Raising a lower bound one pair of Majorana operators at a time: one C–H σ bond and one Si–C σ bond of the molecule N=C[SiH3] with its C–Si bond stretched to 3.40 Å

The molecule CH₅NSi (SMILES N=C[SiH3]), with its C–Si bond stretched from 1.91 to 3.40 Å. Bond lengths in Å: C–H5 1.09. We keep 4 electrons in 4 atom-centred combinations of RHF/6-31G* orbitals, and freeze the other 28. They are 1 = sp(C→H5), 2 = s(H5), 3 = sp(C→Si), 4 = sp(Si→C).

Let a_p and b_p remove an up and a down electron from orbital p, and E_pq = a_p†a_q + b_p†b_q. Then H = Σ h_pq E_pq + ½ Σ (pq|rs) (E_pq E_rs − δ_qr E_ps) is defined by these rounded integrals, with h_pq = h_qp and (pq|rs) = (qp|rs) = (rs|pq). Any others are set to zero. That can drop small repulsion integrals, apart from their mean field, which we add to h. With that and the rounding, this H is only a model of the active space. Energies are in millihartree.
h11 = −1784, h22 = −1407, h33 = −1634, h44 = −907, h12 = −438, h13 = −150, h14 = 10, h23 = −14, h24 = −14, h34 = −78
(11|11) = 832, (11|22) = 504, (11|33) = 548, (11|44) = 193, (22|22) = 810, (22|33) = 331, (22|44) = 157, (33|33) = 636, (33|44) = 233, (44|44) = 363
(12|12) = 14, (13|13) = 43, (23|23) = 10, (34|34) = 7
(11|12) = 10, (11|13) = 22, (11|14) = 4, (11|34) = −13, (22|12) = 25, (22|13) = 12, (22|14) = 4, (22|23) = −45, (22|24) = −5, (33|12) = −16, (33|13) = 19, (33|23) = 25, (44|23) = 8, (44|34) = 5
(12|23) = −5, (13|23) = −5

Number the spin orbitals so that c_p = a_p and c_(p+4) = b_p. Take the Majorana operators x_j = c_j† + c_j and w_j = c_j† − c_j, the second without its usual factor of i, to keep everything real. They all anticommute, and x_j† = x_j, w_j† = −w_j, x_j² = 1 and w_j² = −1. The occupation of spin orbital j is (1 − x_j w_j)/2. Then H is the average of this sum and its image under the exchange of up and down, j ↔ j + 4:
−3142.75 + 151.5 x1w1 + 434 x1w2 + 115 x1w3 − 16 x1w4 − 434 w1x2 − 115 w1x3 + 16 w1x4 + 22 x2w2 + 16 x2w3 + 16.5 x2w4 − 16 w2x3 − 16.5 w2x4 + 234 x3w3 + 88.5 x3w4 − 88.5 w3x4 + 146 x4w4 + 245 x1w1x2w2 + 252.5 x1w1x3w3 − 6.5 x1w1x3w4 + 6.5 x1w1w3x4 + 96.5 x1w1x4w4 + 208 x1w1x5w5 + 5 x1w2x5w5 + 11 x1w3x5w5 + 2 x1w4x5w5 − 5 w1x2x5w5 − 11 w1x3x5w5 − 2 w1x4x5w5 + 252 x1w1x6w6 + 274 x1w1x7w7 − 6.5 x1w1x7w8 + 6.5 x1w1w7x8 + 96.5 x1w1x8w8 + 8.5 x1x2w2w3 + 2 x1x2w2w4 − 5.5 x1w2x3w3 + 3.5 x1w2x5w6 − 7 x1w2w5x6 + 12.5 x1w2x6w6 − 2.5 x1w2x6w7 + 2.5 x1w2w6x7 − 8 x1w2x7w7 + 10.75 x1w3x5w7 − 21.5 x1w3w5x7 + 6 x1w3x6w6 − 2.5 x1w3x6w7 + 2.5 x1w3w6x7 + 9.5 x1w3x7w7 + 2 x1w4x6w6 − 8.5 w1x2w2x3 − 2 w1x2w2x4 + 5.5 w1x2x3w3 + 3.5 w1x2w5x6 − 12.5 w1x2x6w6 + 2.5 w1x2x6w7 − 2.5 w1x2w6x7 + 8 w1x2x7w7 + 10.75 w1x3w5x7 − 6 w1x3x6w6 + 2.5 w1x3x6w7 − 2.5 w1x3w6x7 − 9.5 w1x3x7w7 − 2 w1x4x6w6 + 160.5 x2w2x3w3 + 78.5 x2w2x4w4 + 202.5 x2w2x6w6 − 22.5 x2w3x6w6 − 2.5 x2w4x6w6 + 22.5 w2x3x6w6 + 2.5 w2x4x6w6 + 165.5 x2w2x7w7 + 78.5 x2w2x8w8 + 4 x2w3x4w4 + 2.5 x2w3x6w7 − 5 x2w3w6x7 + 12.5 x2w3x7w7 + 4 x2w3x8w8 − 4 w2x3x4w4 + 2.5 w2x3w6x7 − 12.5 w2x3x7w7 − 4 w2x3x8w8 + 113 x3w3x4w4 + 159 x3w3x7w7 + 116.5 x3w3x8w8 + 1.75 x3w4x7w8 − 3.5 x3w4w7x8 + 2.5 x3w4x8w8 + 1.75 w3x4w7x8 − 2.5 w3x4x8w8 + 90.75 x4w4x8w8

E₀ is the lowest energy of this finite-basis H for N↑ = 2 up and N↓ = 2 down electrons. ⟨H⟩ is linear in the moments, the expectation values of products of Majorana operators. As H is real, we can take the state to be real. Then products that are minus their own adjoint have moment zero, and so do those that change N↑ by an odd number. We also average the state over the exchange, so that images have the same moment. Minimizing ⟨H⟩ over all values of the moments that meet a chosen set of necessary conditions is a semidefinite program, and gives a lower bound (the moment or sum-of-squares hierarchy, or bootstrap).

The conditions that we impose are:
- Box bounds: every moment is within ±1.
- The square O†O has ⟨O†O⟩ ≥ 0 for every real combination O of the operators in a chosen basis, so that their moment matrix ⟨A†B⟩ is positive semidefinite. The basis can hold 1 and any product of two Majorana operators. The matrix has two blocks: mixed, for those that change N↑ by one, and same-spin, for the others. A moment enters the program when it first appears in H or in a condition, so a larger basis can bring new unknowns. So we test a candidate on the known part of its matrix, leaving out the operators whose products with it are new moments.
- Sum rules: ⟨(2N↑ − 4)P⟩ = ⟨(2N↓ − 4)P⟩ = 0 for every operator P that the basis can hold, where 2N↑ = 4 − x1w1 − x2w2 − x3w3 − x4w4 and 2N↓ = 4 − x5w5 − x6w6 − x7w7 − x8w8.

This H is small enough to diagonalize, so we do that first. To make a trial state, we take the main kets of the exact lowest state, and optimize and round their amplitudes. This trial state, which we don't normalize, gives an upper bound. Its kets give the occupations of the spin orbitals, whose creators stand in that order.
ψ = 100|10010110⟩ + 100|01101001⟩ + 99|01011010⟩ + 99|10100101⟩ + 98|10011010⟩ + 98|10101001⟩ + 70|01010110⟩ + 70|01100101⟩ + 67|01101010⟩ + 67|10100110⟩ + 60|10101010⟩ + 53|01100110⟩ + 46|10011001⟩ + 40|01011001⟩ + 40|10010101⟩ + 26|00110110⟩ + 26|01100011⟩ + 24|01010101⟩ + 22|00111010⟩ + 22|10100011⟩ + 11|00111001⟩ + 11|00110101⟩ + 11|10010011⟩ + 11|01010011⟩ − 8|10011100⟩ − 8|11001001⟩ − 4|01011100⟩ − 4|11000101⟩ − 3|10101100⟩ − 3|11001010⟩
Its energy is U ≈ −4620.931. By the gap we mean U minus the lower bound, and by a gain or loss a rise or fall of the lower bound. We also use E₀ to judge our progress and decide when to stop.

We start with these operators in the basis:
Block same-spin: all but x1x2, x1x3, x1x4, w1w2, w1w3, w1w4, x2x3, x2x4, w2w3, w2w4, x3x4, w3w4, x5x6, x5x7, x5x8, w5w6, w5w7, w5w8, x6x7, x6x8, w6w7, w6w8, x7x8 and w7w8
The bound is then −4884.7.

At each step we look for single operators or small groups that would rule out the current minimizer, and shortlist them, mainly by cheap estimates that use ψ. We try each candidate by solving again, and keep the one that raises the bound most per operator. Those that we show or work through are picked afterwards: the winner, and a sample that favours large gains and violations. Choices are made before rounding, and ties or very near ties are broken arbitrarily. Gains, losses and computed bounds follow from the rounded gaps, so a very small gain or loss shows as zero. Moments, matrix entries, weights and other diagnostics are each rounded from unrounded values, so they can disagree in the last digits, or show as zero when small. Numbers are computed in floating point unless they are called proved. Proved bounds are rounded outwards, and the windows between them come from the printed numbers. By the minimizer we mean the optimal moments, taken near their analytic centre if they aren't unique.

The dual solution is a certificate: it writes ⟨H⟩ as the bound plus nonnegative terms, such as weighted squares. A term's slack is its value in ψ, so the slacks add up to the gap and show where the bound, or ψ, falls short. In a tight certificate, an operator's square can therefore have a large weight only if the operator nearly annihilates ψ. A certificate's split into squares isn't unique, so squares that we quote in different places can come from different splits. If a square averages to −v at the minimizer, forcing it up to zero should raise the bound by about kv²/2, where k is its stiffness. A new operator often gains more than that, since it allows other squares too. One extra solve gives the stiffness of every square: 1/k = gᵀ(∇²Φ)⁻¹g, where g is the gradient of that average with respect to the independent moments, and Φ = −μ Σ log det is the interior-point solver's barrier, summed over the blocks and scalar inequalities, at the central path's point with μ = gap/200.

Step 1. The gap is 263.8. We try 29 candidates, and show 9.
Terms with most slack, taking at most one from each block: the square of x1w1 + x5w5 + 0.87 x3w3 + 0.87 x7w7 + … with weight 77 has 132.
The off-diagonal moments that lower the minimizer's energy most, relative to ψ, are ⟨x3w4⟩ = −0.97 (−0.81 in ψ; coefficient 88.5 in ⟨H⟩, counting every term with this moment), ⟨w3x4⟩ = 0.97 (0.81 in ψ; coefficient −88.5 in ⟨H⟩) and ⟨x1w3w5x7⟩ = 0.48 (−0.01 in ψ; coefficient −21.5 in ⟨H⟩).
add | lowest eigenvector of the enlarged matrix | eigenvalue −v | eigenvector's square in ψ | k | kv²/2 | gain
x1x2 | 0.6 x1x2 + 0.5 x1w1 − 0.5 x2w2 + 0.3 x5w5 + … | −0.67 | 0.43 | 1100 | 247 | 132.3
w1w2 | 0.6 w1w2 − 0.5 x1w1 + 0.5 x2w2 − 0.3 x5w5 + … | −0.67 | 0.43 | 1100 | 247 | 132.3
w1w4 | 0.6 w1w4 + 0.4 x2w4 + 0.4 w1x3 − 0.2 w6x8 + … | −0.51 | 0.70 | 32 | 4.2 | 11.5
x3x4 | 0.6 x3x4 + 0.5 x3w3 − 0.5 x4w4 + 0.3 x7w7 + … | −0.67 | 0.10 | 450 | 101 | 78.6
w3w4 | 0.6 w3w4 − 0.5 x3w3 + 0.5 x4w4 − 0.3 x7w7 + … | −0.67 | 0.10 | 450 | 101 | 78.6
x5x8 | 0.6 x5x8 + 0.4 w6x8 + 0.4 x5w7 − 0.2 x2w4 + … | −0.51 | 0.70 | 32 | 4.2 | 11.5
w5w6 | 0.6 w5w6 − 0.5 x5w5 + 0.5 x6w6 − 0.3 x1w1 + … | −0.67 | 0.43 | 1100 | 247 | 132.3
w7w8 | 0.6 w7w8 − 0.5 x7w7 + 0.5 x8w8 − 0.3 x3w3 + … | −0.67 | 0.10 | 450 | 101 | 78.6
x2x6, w2x5, w2w6 | 0.7 w2w6 + 0.5 w2x5 + 0.5 x2x6 | −0.37 | 0.21 | 2500 | 171 | 73.6
We keep x1x2. To see why x1x2 and x1w1 go together, note that x1x2|10101001⟩ = −x1w1|01101001⟩. These kets have amplitudes 98 and 100 in ψ, so they cancel in x1x2 + 0.98 x1w1. Its square averages to 0.081 in ψ, against 1.0 for x1x2 alone. The new certificate has x1x2 in the square of x1w1 + x1x2 + 0.92 x3w3 + 0.83 x4w4 + …, with weight 409.

Step 2. The gap is 131.5. We try 27 candidates, and show 10.
Terms with most slack: the square of x8w8 + 0.81 x4w4 − 0.55 x3w3 − 0.54 + … with weight 35 has 57.
Off the diagonal, the energy is lowered most by ⟨x3w4⟩ = −0.95 (−0.81 in ψ; coefficient 88.5 in ⟨H⟩), ⟨w3x4⟩ = 0.95 (0.81 in ψ; coefficient −88.5 in ⟨H⟩) and ⟨x1w3⟩ = −0.25 (−0.15 in ψ; coefficient 115 in ⟨H⟩).
The minimizer has ⟨w2x3w6x7⟩ = −0.84 (0.00 in ψ; coefficient 2.5 in ⟨H⟩) and ⟨x1w2⟩ = −0.94. For O = w2x3 + 0.7 x1x3 + 0.7 w6x7,
⟨O†O⟩ = 1.98 + 1.4⟨x1w2⟩ + 1.4⟨w2x3w6x7⟩ = 1.98 − 1.32 − 1.18 = −0.52, against 0.64 in ψ.
Adding x1x3 would give the enlarged matrix the lowest eigenvalue −0.62, whose eigenvector's square has stiffness 6.8, which suggests a gain of 1.3. It gains 10.3.
Other candidates:
add | eigenvector | −v | in ψ | k | kv²/2 | gain
w1w3 | 0.6 w1w3 + 0.4 w1x4 + 0.4 x2w3 + 0.3 w5x8 + … | −0.60 | 0.60 | 17 | 3.1 | 14.2
w2w3 | 0.6 w2w3 + 0.4 w2x4 + 0.4 x1w3 − 0.2 w5x7 + … | −0.52 | 0.70 | 26 | 3.5 | 10.5
x3x4 | 0.6 x3x4 − 0.5 x4w4 + 0.5 x3w3 + 0.3 x7w7 + … | −0.67 | 0.10 | 610 | 137 | 71.4
w3w4 | 0.6 w3w4 − 0.5 x3w3 + 0.5 x4w4 + 0.3 x8w8 + … | −0.67 | 0.11 | 570 | 128 | 71.3
x7x8 | 0.6 x7x8 − 0.5 x8w8 + 0.5 x7w7 + 0.3 x3w3 + … | −0.67 | 0.10 | 610 | 137 | 71.4
w7w8 | 0.6 w7w8 − 0.5 x7w7 + 0.5 x8w8 + 0.3 x4w4 + … | −0.67 | 0.11 | 570 | 128 | 71.2
x2x6, w3w7, x4w7 | 0.7 w3w7 + 0.5 x4w7 + 0.5 x2x6 | −0.24 | 0.38 | 54 | 1.6 | 1.2
x2w7, x2x8, w3x6 | 0.7 x2w7 + 0.5 x2x8 + 0.5 w3x6 | −0.24 | 0.38 | 54 | 1.6 | 1.2
x2w7, w3x6, x4x6 | 0.7 w3x6 + 0.5 x4x6 + 0.5 x2w7 | −0.24 | 0.38 | 54 | 1.6 | 1.2
We keep x3x4. Note that x3x4|10100110⟩ = x4w4|10010110⟩. These kets have amplitudes 67 and 100 in ψ, so they cancel in x3x4 − 0.67 x4w4. Its square averages to 0.36 in ψ, against 1.0 for x3x4 alone. The new certificate has x3x4 in the square of x4w4 − 0.88 x3x4 + 0.58 x8w8 − 0.16 x3w3 + …, with weight 73, and its cross terms with x3x4 supply −20 of the coefficient −88.5 of ⟨w3x4⟩ in ⟨H⟩.

Step 3. The gap is 60.1. We try 25 candidates, and show 8.
(a) The minimizer has ⟨x2w3x6w7⟩ = −0.85 (0.00 in ψ; coefficient 2.5 in ⟨H⟩) and ⟨w1x2⟩ = 0.92. For O = w3x6 + 0.7 x2w7 + 0.7 w3w5,
⟨O†O⟩ = 1.98 + 1.4⟨x2w3x6w7⟩ − 1.4⟨w1x2⟩ = 1.98 − 1.19 − 1.29 = −0.50, against 0.64 in ψ.
Adding x2w7, w3w5 and w3x6 would give eigenvalue −0.25 and stiffness 64, so we expect 2.0. They gain 1.2.
(b) For O = x2w3 + 0.7 w1w3 + 0.7 x6w7,
⟨O†O⟩ = 1.98 − 1.4⟨w1x2⟩ + 1.4⟨x2w3x6w7⟩ = 1.98 − 1.29 − 1.19 = −0.50, against 0.64 in ψ.
Adding w1w3 would give eigenvalue −0.53 and stiffness 21, so we expect 2.9. It gains 15.4.
Gains from other candidates: w1w2 → 7.2; x2x3 → 12.4; x2x4 → 10.3; w3w4 → 2.7; x6x8 → 7.2; w1w7, x2w7 and w3x6 → 1.2.
We keep w1w3. Note that w1w3|10101001⟩ = −x2w3|01101001⟩. These kets have amplitudes 98 and 100 in ψ, so they cancel in w1w3 + 0.98 x2w3. Its square averages to 0.081 in ψ, against 1.0 for w1w3 alone. The new certificate has w1w3 in the square of x3w3 + 0.94 x4w4 + 0.65 w1w3 + 0.42 x2w3 + …, with weight 98.

Step 4. The gap is 44.7. We try 23 candidates, and show 10.
Terms with most slack: the square of w5x7 − 0.99 x1w3 − 0.99 x5w7 + 0.97 w1x3 + … with weight 5.3 has 23.
(a) The minimizer has ⟨w1x3w5x7⟩ = −0.83 (0.01 in ψ; coefficient 10.75 in ⟨H⟩) and ⟨w1x2⟩ = 0.94. For O = w1w5 + 0.7 w1x6 + 0.7 x3x7,
⟨O†O⟩ = 1.98 − 1.4⟨w1x2⟩ + 1.4⟨w1x3w5x7⟩ = 1.98 − 1.32 − 1.16 = −0.50, against 0.65 in ψ.
Adding w1w5, w1x6 and x3x7 would give eigenvalue −0.26 and stiffness 23, so we expect 0.8. They gain 0.6. The new minimizer satisfies this square mainly by moving ⟨w1x3w5x7⟩ from −0.83 to −0.35.
(b) For O = w1x3 + 0.7 x2x3 + 0.7 w5x7,
⟨O†O⟩ = 1.98 − 1.4⟨w1x2⟩ + 1.4⟨w1x3w5x7⟩ = 1.98 − 1.32 − 1.16 = −0.50, against 0.65 in ψ.
Adding x2x3 would give eigenvalue −0.50 and stiffness 12, so we expect 1.5. It gains 13.0.
Gains from other candidates: x2x4 → 2.6; w2w4 → 1.6; w3w4 → 5.0; x5x8 → 8.2; w5w6 → 5.4; x6x7 → 12.5; x6x8 → 2.0; w1x7, x2x7 and x3w5 → 0.6.
We keep x2x3. Note that x2x3|10101001⟩ = −w1x3|01101001⟩. These kets have amplitudes 98 and 100 in ψ, so they cancel in x2x3 + 0.98 w1x3. Its square averages to 0.081 in ψ, against 1.0 for x2x3 alone. The new certificate has x2x3 in the square of x2x3 + 0.88 w1x3 − 0.55 x3w3 − 0.39 w1x2 + …, with weight 36, and its cross terms with x2x3 supply −29 of the coefficient −115 of ⟨w1x3⟩ in ⟨H⟩.

Step 5. The gap is 31.7. We try 21 candidates, and show 11.
Terms with most slack: the square of x2x3 + 0.93 w1x3 − 0.51 x1w3 − 0.49 x5w7 + … with weight 19 has 13.
(a) The minimizer has ⟨x1w3x5w7⟩ = −0.89 (0.01 in ψ; coefficient 10.75 in ⟨H⟩) and ⟨x1w2⟩ = −0.94. For O = x1w3 + 0.7 w2w3 + 0.7 x5w7,
⟨O†O⟩ = 1.98 + 1.4⟨x1w2⟩ + 1.4⟨x1w3x5w7⟩ = 1.98 − 1.32 − 1.25 = −0.59, against 0.65 in ψ.
Adding w2w3 would give eigenvalue −0.46 and stiffness 35, so we expect 3.7. It gains 8.2.
(b) The minimizer has ⟨w2x3w6x7⟩ = −0.93 (0.00 in ψ; coefficient 2.5 in ⟨H⟩). For O = w2x3 + 0.7 x1x3 + 0.7 w6x7,
⟨O†O⟩ = 1.98 + 1.4⟨x1w2⟩ + 1.4⟨w2x3w6x7⟩ = 1.98 − 1.32 − 1.30 = −0.64, against 0.64 in ψ.
Adding x1x3 would give eigenvalue −0.47 and stiffness 7.1, so we expect 0.8. It gains 6.7.
Gains from other candidates: x1x4 → 6.7; w1w2 → 4.6; w1w4 → 0.5; w2w4 → 2.7; x5x7 → 5.5; w6w7 → 7.6; w6w8 → 1.8; x1x5, x1w6 and w3w7 → 3.4; x1x5, w2x5 and w3w7 → 3.4.
We keep w2w3. Note that w2w3|10101001⟩ = −x1w3|01101001⟩. These kets have amplitudes 98 and 100 in ψ, so they cancel in w2w3 + 0.98 x1w3. Its square averages to 0.081 in ψ, against 1.0 for w2w3 alone. The new certificate has w2w3 in the square of w2w3 + 0.93 x1w3 − 0.9 w1x3 − 0.87 x2x3 + …, with weight 20.

Step 6. The gap is 23.51. We try 19 candidates, and show 9.
(a) The minimizer has ⟨w2x3w6x7⟩ = −0.91 (0.00 in ψ; coefficient 2.5 in ⟨H⟩), ⟨x1w4w6x7⟩ = −0.63 (0.00 in ψ; coefficient 0 in ⟨H⟩), ⟨x1w2⟩ = −0.94, ⟨x3w4⟩ = −0.74 and ⟨x1w2x3w4⟩ = 0.75. For O = w2w4 + 0.9 w6x7 + 0.8 w2x3 + 0.7 x1w4,
⟨O†O⟩ = 2.94 + 1.6⟨x3w4⟩ + 1.4⟨x1w2⟩ + 1.44⟨w2x3w6x7⟩ + 1.26⟨x1w4w6x7⟩ + 1.12⟨x1w2x3w4⟩ = 2.94 − 1.18 − 1.32 − 1.31 − 0.79 + 0.84 = −0.82, against 1.2 in ψ.
Adding w2w4 would bring in the new moment ⟨w1w2w3w4⟩, and give eigenvalue −0.38 and stiffness 6.1, so we expect 0.44. It gains 2.52.
(b) For O = w2x3 + 0.7 x1x3 + 0.7 w6x7,
⟨O†O⟩ = 1.98 + 1.4⟨x1w2⟩ + 1.4⟨w2x3w6x7⟩ = 1.98 − 1.32 − 1.27 = −0.61, against 0.64 in ψ.
Adding x1x3 would give eigenvalue −0.45 and stiffness 7.6, so we expect 0.77. It gains 7.07.
Gains from other candidates: w1w2 → 3.79; x5x7 → 5.72; x6x8 → 0.47; w6w8 → 1.87; w7w8 → 1.55; x1w6, w2w6 and x3x7 → 0.58; w2x7, x3x5 and x3w6 → 0.58.
We keep x1x3.

Step 7. The gap is 16.44. We try 14 candidates, and show 9.
Terms with most slack: the square of x3w3 + 0.8 x3x4 + 0.54 x7w7 + 0.65 + … with weight 21 has 5.6.
Off the diagonal, the energy is lowered most by ⟨x1w3⟩ = −0.176 (−0.150 in ψ; coefficient 115 in ⟨H⟩), ⟨w1x3⟩ = 0.176 (0.150 in ψ; coefficient −115 in ⟨H⟩) and ⟨x3w4w7x8⟩ = −0.18 (−0.94 in ψ; coefficient −3.5 in ⟨H⟩).
add | eigenvector | −v | in ψ | k | kv²/2 | gain
x1x4 | 0.6 w2x4 + 0.5 x1x4 + 0.3 w6x8 − 0.2 x5w8 + … | −0.14 | 0.11 | 6.6 | 0.06 | 1.14
w1w2 | 0.6 w1w2 − 0.4 x3x4 − 0.3 x3w3 + 0.3 x4w4 + … | −0.047 | 0.027 | 350 | 0.39 | 1.44
w1w4 | 0.6 x2w4 + 0.5 w1w4 + 0.3 x6w8 − 0.3 w7x8 + … | −0.077 | 0.14 | 11 | 0.03 | 0.29
x2x4 | 0.7 w1x4 + 0.5 x2x4 + 0.4 w5x8 + 0.2 x5w8 + … | −0.12 | 0.10 | 12 | 0.09 | 0.43
w3w4 | 0.5 w3w4 + 0.3 w5x8 − 0.3 x1x2 + 0.3 w1x4 + … | −0.062 | 0.068 | 54 | 0.10 | 0.93
x5x8 | 0.6 w6x8 + 0.5 x5x8 + 0.3 w2x4 − 0.2 x1w4 + … | −0.13 | 0.11 | 6.0 | 0.05 | 0.14
w5w8 | 0.6 x6w8 + 0.5 w5w8 + 0.3 x2w4 − 0.3 w3x4 + … | −0.076 | 0.15 | 11 | 0.03 | 0.06
w7w8 | 0.5 w7w8 + 0.4 w1x4 − 0.3 x7w7 + 0.3 x8w8 + … | −0.048 | 0.087 | 37 | 0.04 | 0.45
x1x8, w2x8, x4w6 | 0.7 w2x8 + 0.7 x1x8 + 0.3 x4w6 | −0.014 | 0.11 | 11 | <0.01 | 0.00
We keep w1w2.

Step 8. The gap is 15.00. We try 10 candidates, and show 5.
Gains from some candidates: x1x4 → 0.70; w1w4 → 0.42; x2x4 → 0.44; w5w8 → 0.04; w7w8 → 0.29.
A larger group can help where its members can't. So when progress is slow, we may also add many of a block's operators at once, and repeatedly drop those that the certificate needs least. Of the groups along the way that are small enough for one step (never over 14) and keep over 15% of the gain that the pruning starts with, we take the one that gains most per operator. Blocks that lack fewer than four operators are left out. A dash means that the operators added gain too little to be worth pruning, or that pruning left no such group. In block mixed the pruning starts from only 40 of the missing operators.
block | missing operators | gain from all | group left by pruning | its gain | per operator
same-spin | 17 | 1.60 | – | – | –
mixed | 64 | 12.66 | x1x6, w1x5, w1w6, x2x5, x2w6, w2x6 | 0.93 | 0.16
We keep x1x4.

Step 9. The gap is 14.30. We try 8 candidates.
As a check, we then solve for each operator not yet in block same-spin, with these gains: w1w4 → 0.13; x2x4 → 0.49; w2w4 → 0.05; w3w4 → 0.42; x5x6 → 0.00; x5x7 → 0.00; x5x8 → 0.00; w5w6 → 0.00; w5w7 → 0.00; w5w8 → 0.02; x6x7 → 0.00; x6x8 → 0.15; w6w7 → 0.00; w6w8 → 0.01; x7x8 → 0.00; w7w8 → 0.22.
The best of these is also the best of our candidates. We keep x2x4.

With 9 operators added, the bound is −4634.74 and the gap is 13.81. We stop here, after trying two more steps and undoing them, because they gain little per operator. The first one's best candidate, w3w4, would gain only 0.16. Adding many operators at once and pruning them gives no better small group.

Gains from completing one block: same-spin → 0.41; mixed → 11.69.
Putting every allowed operator into the basis would leave a gap of 0.874.

To see which of the first 8 choices still matter, we take each out of the final basis in turn:
operators | gain when added | loss if removed now
x1x2 | 132.3 | 1.30
x3x4 | 71.4 | 65.9
w1w3 | 15.4 | 2.61
x2x3 | 13.0 | 6.48
w2w3 | 8.2 | 2.33
x1x3 | 7.07 | 4.05
w1w2 | 1.44 | 0.87
x1x4 | 0.70 | 0.75

A cheaper search takes the candidate with the highest score per operator at each step, without trying the others. Let −v be the lowest eigenvalue that the candidate's block would have at the minimizer, and s the average in ψ of that eigenvector's square. From the same start, each score picks up to 9 operators, and stops sooner if it finds no candidate that fits. These are its picks, and the gap after each:
By the violation v: x3x4 → 185.2; w1w2 → 60.2; w1w3 → 46.8; x2x3 → 37.0; w2w3 → 28.16; x1x3 → 16.07; x2x4 → 15.64; w1w4 → 15.25; w2w4 → 15.12.
By the relative violation v/(v + s): x3x4 → 185.2; w1w2 → 60.2; x1x3 → 43.1; x2x3 → 33.0; w2w3 → 23.12; w2w4 → 22.98; w1w3 → 16.00; x6x8 → 15.84; x1x4 → 15.43.
By their product v²/(v + s): x3x4 → 185.2; w1w2 → 60.2; w1w3 → 46.8; x2x3 → 37.0; w2w3 → 28.16; x1x3 → 16.07; x6x8 → 15.90; w2w4 → 15.84; x1x4 → 15.43.
By the estimate kv²/2, capped at gap × v/(v + s): x1x2 → 131.5; x3x4 → 60.1; w1w3 → 44.7; x2x3 → 31.7; w2w3 → 23.51; x1x3 → 16.44; w1w2 → 15.00; w3w4 → 14.53; x1x4 → 13.88.
The search above left 13.81 after 9 operators.

The sum-of-squares certificate for the conditions that we chose, rounded to rational numbers and verified in exact arithmetic, proves E₀ ≥ −4634.75. These are some of its main squares:
weight | operator | slack
348 | x1w1 + 0.79 x3w3 + 0.66 x4w4 + 0.57 x1x2 + … | 1.1
158 | x4w4 + 0.58 x3w3 + 0.53 x8w8 − 0.35 x3x4 + … | 1.4
74 | x3w3 + 0.7 x3x4 + 0.35 w1w3 − 0.34 x1x3 + … | 2.5
24 | x2x3 + 0.93 w1x3 − 0.86 x1w3 − 0.72 w2w3 + … | 3.2
21 | x1w2 − 0.75 x1x2 + 0.74 w1x2 − 0.72 w1w2 + … | 0.5
5.0 | w3x4 + 0.47 x3w4 − 0.46 w2w3 − 0.89 + … | 1.3

With the trial state, we have proved −4634.75 ≤ E₀ ≤ −4620.93, a window of 13.82. Our earlier diagonalization gave E₀ ≈ −4621.13, so the lower bound is off by 13.62 and the upper by 0.20.